A particle in a polyiamond of 28 triangles

·· ·· ·· ·· ·· ▲A ·· ▲B ·· ·· ·· ··
·· ·· ▲C ·· ▲D ▼E ▲F ▼G ▲H ·· ▲I ··
▼J ▲K ▼L ▲M ▼N ▲O ▼P ▲Q ▼R ▲S ▼T ▲U
·· ·· ·· ▼V ·· ▼W ▲X ▼Y ▲Z ▼a ▲b ··

These equilateral triangles of side 1 are joined along their common edges. Bound the lowest eigenvalue λ₁ of the continuum −∇² with hard walls. How much must be known about the higher levels?

Bounds are rounded outwards (lower ones down, upper ones up), and the tabulated levels μ are rounded down and Ritz values up. Gaps come from the printed bounds.

The area is 7√3, so Faber–Krahn gives λ₁ ≥ 1.498. Along the three lattice directions, chord lengths ℓ are at most (6, 4, 3) in P, Q, R and S; (6, 3, 3) in N and O; (4, 3, 3) in E, F, G, H, Y, Z and a. Each chord costs at least π²/ℓ², |∇ψ|² is 2/3 of the three squared derivatives' sum, and no triangle, listed or not, has a smaller Σ1/ℓ² than the first, so λ₁ ≥ (2π²/3)(1/36 + 1/16 + 1/9) ≥ 1.325.

Crouzeix–Raviart functions are linear on each triangle and match only at edge midpoints. Their lowest level μ obeys μu = 16u − 4s, where s sums u over the other edges of an edge's two triangles. By Collatz–Wielandt, the largest s/u for any positive u on the 31 inner edges bounds μ from below:

edge | u | s | s/u ≤
AE | 23 | 30 + 49 = 79 | 3.435
BG | 24 | 50 + 34 = 84 | 3.500
CL | 8 | 9 + 19 = 28 | 3.500
DE | 30 | 23 + 32 + 49 = 104 | 3.467
DN | 32 | 30 + 33 + 48 = 111 | 3.469
EF | 49 | 23 + 30 + 50 + 68 = 171 | 3.490
FG | 50 | 24 + 49 + 68 + 34 = 175 | 3.500
FP | 68 | 49 + 50 + 65 + 73 = 237 | 3.486
GH | 34 | 24 + 50 + 43 = 117 | 3.442
HR | 43 | 34 + 64 + 50 = 148 | 3.442
IT | 13 | 32 + 13 = 45 | 3.462
JK | 3 | 9 | 3.000
KL | 9 | 8 + 3 + 19 = 30 | 3.334
LM | 19 | 8 + 9 + 33 + 15 = 65 | 3.422
MN | 33 | 32 + 19 + 15 + 48 = 114 | 3.455
MV | 15 | 19 + 33 = 52 | 3.467
NO | 48 | 32 + 33 + 65 + 38 = 168 | 3.500
OP | 65 | 68 + 48 + 38 + 73 = 227 | 3.493
OW | 38 | 48 + 65 + 20 = 133 | 3.500
PQ | 73 | 68 + 65 + 64 + 58 = 255 | 3.494
QR | 64 | 43 + 73 + 58 + 50 = 224 | 3.500
QY | 58 | 73 + 64 + 32 + 33 = 202 | 3.483
RS | 50 | 43 + 64 + 32 + 36 = 175 | 3.500
ST | 32 | 13 + 50 + 36 + 13 = 112 | 3.500
Sa | 36 | 50 + 32 + 25 + 18 = 125 | 3.473
TU | 13 | 13 + 32 = 45 | 3.462
WX | 20 | 38 + 32 = 70 | 3.500
XY | 32 | 58 + 20 + 33 = 111 | 3.469
YZ | 33 | 58 + 32 + 25 = 115 | 3.485
Za | 25 | 36 + 33 + 18 = 87 | 3.480
ab | 18 | 36 + 25 = 61 | 3.389

So μ ≥ 16 − 4×7/2 = 2, from BG, CL, FG, NO, OW, QR, RS, ST and WX. Liu's bound 1/λ₁ ≤ 1/μ + (0.1893h)² allows for what such functions miss on triangles of side h. With h = 1 it gives λ₁ ≥ 1.866. From above, take a continuous piecewise linear ψ with these values on the lattice with h = 1/2, where dots lie on the wall:

                         ·       ·
                       ·   ·   ·   ·
             ·       ·   3   ·   4   ·       ·
           ·   ·   ·   7  10  11   8   ·   ·   ·
 ·   ·   ·   0   ·   7  14  18  17  10   ·   1   ·
   ·   0   0   1   4  10  17  20  17  10   4   1   ·
     ·   ·   ·   1   ·  10  16  17  13   7   ·   ·   ·
               ·   ·   ·   7  10   9   6   3   ·
                 ·       ·   ·   ·   ·   ·   ·   ·

With Σψ² = 3669 and Σψψ′ = 9287 over neighbouring pairs, λ₁ ≤ 32(11007 − 9287)/(11007 + 9287) ≤ 2.713. On finer meshes, the same two methods give:

h | edges | μ | lower | upper | gap/upper | time
1/2 | 146 | 2.305 | 2.258 | 2.704 | 16% | 10 ms
1/4 | 628 | 2.401 | 2.388 | 2.552 | 6.4% | 30 ms
1/8 | 2600 | 2.440 | 2.436 | 2.500 | 2.6% | 60 ms
1/16 | 10576 | 2.456 | 2.455 | 2.481 | 1.0% | 0.7 s (also bounding λ₂ to λ₅)

The finest mesh also proves λ₂ ≥ ρ = 4.96. For a normalized trial state u of energy Λ < ρ and a field σ with div σ = −Λu, let η² = ∫|σ − ∇u|². Lehmann–Goerisch gives 1/λ₁ ≤ 1/Λ + ρη²/(Λ²(ρ − Λ)).

degree | triangles | η² | lower | upper Λ | gap/upper | time
2 | 112 | 0.046 | 2.410 | 2.5004 | 3.6% | 20 ms
4 | 112 | 0.0122 | 2.451 | 2.476 | 1.0% | 30 ms
2 | 252, graded | 0.0065 | 2.460 | 2.4738 | 0.56% | 30 ms
4 | 392, graded | 5.7×10⁻⁵ | 2.46791 | 2.468031 | 0.0049% | 0.1 s

Keep degree 4 without grading, whose lowest Ritz values are 2.476, 5.029, 7.099 and 7.871. With n states, ρ must bound level n + 1 and exceed the n-th of these.

n | source of ρ | ρ | λ₁ ≥ | gap/2.476
1 | two equal discs (Krahn–Szegő) | 2.99 | 2.406 | 2.8%
1 | h = 1/2 | 4.30 | 2.447 | 1.2%
1 | h = 1/4 | 4.75 | 2.450 | 1.1%
1 | h = 1/16 | 4.96 | 2.451 | 1.0%
2 | h = 1/16 | 7.03 | 2.456 | 0.81%
4 | h = 1/16 | 9.44 | 2.458 | 0.73%